A Delsarte–Yudin test of a cyclic code of length 30 and dimension 12 over GF(2) as a ground state of 1/(r² + 1) on S²⁹

N = 4096 classical particles lie on the unit sphere in ℝ³⁰, and r is the chord between two. The energy E sums 1/(r² + 1) over all 8386560 pairs, and E₀ is its minimum. The candidate is the sequences of length 30 over GF(2) that obey the linear recurrence with characteristic polynomial z¹² + z¹¹ + z¹⁰ + z⁹ + z⁸ + z⁶ + z⁵ + z + 1, with each symbol replaced by ±1 and the whole vector normalized.

Bounds are rounded outwards (lower ones down, upper ones up). Unlike other decimals, differences from a bound (also as percentages) use its printed value.

Words that differ in w places have the inner product 1 − (1/15)w. The code is linear, and listing it gives each word's partners as 75 at w = 8, 1360 at w = 12, 2175 at w = 16, 480 at w = 20, 5 at w = 24.

With t = x·y = 1 − r²/2, a pair has f(t) = 1/(3 − 2t). The zonal polynomials of S²⁹ are P₁ = t, P₂ = (30t² − 1)/29, P₃ = (32t³ − 3t)/29, P₄ = (1088t⁴ − 192t² + 3)/899, P₅ = (1224t⁵ − 340t³ + 15t)/899, P₆ = (15504t⁶ − 6120t⁴ + 510t² − 5)/9889, … Decimals are calculated from unrounded values, and then rounded.
t | partners n | f | P₂ | P₃ | P₄ | P₅
−3/5 | 5 | 5/21 | 49/145 | −639/3625 | 46803/561875 | −0.034192
−1/3 | 480 | 3/11 | 7/87 | −5/783 | −397/72819 | 23/8091
−1/15 | 2175 | 15/47 | −13/435 | 643/97875 | 0.0024117 | −0.0010021
1/5 | 1360 | 5/13 | 1/145 | −43/3625 | −1837/561875 | 2099/2809375
7/15 | 75 | 15/31 | 83/435 | 6251/97875 | 0.014224 | −1449/2809375
So E/N = ½ Σ n f = 692.80787. The candidate's structure factors S_k = 1 + Σ n P_k are S₁ = 0, S₂ = 0, S₃ = 0, S₄ = 69632/104625, S₅ = 557056/561875, S₆ = 1.0256, so it's a 3-design. Any configuration's S_k are sums of squares, and for h = Σ c_k P_k,
2E/N = 4096c₀ − h(1) + Σ n (f − h) + Σ_(k≥1) c_k S_k.
A bound needs h ≤ f and c₁, c₂, … ≥ 0.

In an ideal 5-design, the 4095 partners would have Σt = −1, Σt² = 2033/15, Σt³ = −1, Σt⁴ = 59/5, Σt⁵ = −1. Gauss quadrature puts them at the roots of 115232t³ + 13920t² − 9933t − 435, that is at −0.3411, −0.0422, 0.2624, with weights 501.28, 2538.21, 1055.5. Let h touch f nearby. The divided differences of f at −1/3, −1/3, 0, 0, 1/4, 1/4 are
order 0: 3/11, 3/11, 1/3, 1/3, 2/5, 2/5
order 1: 18/121, 2/11, 2/9, 4/15, 8/25
order 2: 12/121, 4/33, 8/45, 16/75
order 3: 8/121, 16/165, 32/225
order 4: 32/605, 64/825
order 5: 128/3025
Newton's products expand as
t + 1/3 = 1/3 + P₁
(t + 1/3)² = 13/90 + (2/3) P₁ + (29/30) P₂
(t + 1/3)²t = 1/45 + (59/288) P₁ + (29/45) P₂ + (29/32) P₃
(t + 1/3)²t² = 59/8640 + (1/16) P₁ + (638/2295) P₂ + (29/48) P₃ + (899/1088) P₄
(t + 1/3)²t²(t − 1/4) = 13/34560 + (7/816) P₁ + (203/4590) P₂ + (29/144) P₃ + (4495/13056) P₄ + (899/1224) P₅
So h = 138229/408375 + 0.23208934 P₁ + 0.15505097 P₂ + (10933/108900) P₃ + (1798/30855) P₄ + (14384/462825) P₅. The slack f − h = (128/3025)(t + 1/3)²t²(t − 1/4)²/(3/2 − t) is nonnegative on [−1, 1). Hence E₀/N ≥ (4096c₀ − h(1))/2 = (4096 × 138229/408375 − 2769/3025)/2, and
692.7605 ≤ E₀/N ≤ 692.8079.

These bounds differ by 0.0474, which is 19% of the 0.255 saved over random positions. Of the slack, 2.0% comes from t = −3/5, 2.0% from t = −1/15, 1.3% from t = 1/5, 21.2% from t = 7/15, 41.0% from S₄ and 32.5% from S₅.

Lower degrees give 682 (degree 1, contacts at −0.0002), 688.5 (degree 2, contacts at −1, 0.033), 692.52 (degree 3, contacts at −0.186, 0.178) and 692.68 (degree 4, contacts at −1, −0.154, 0.203).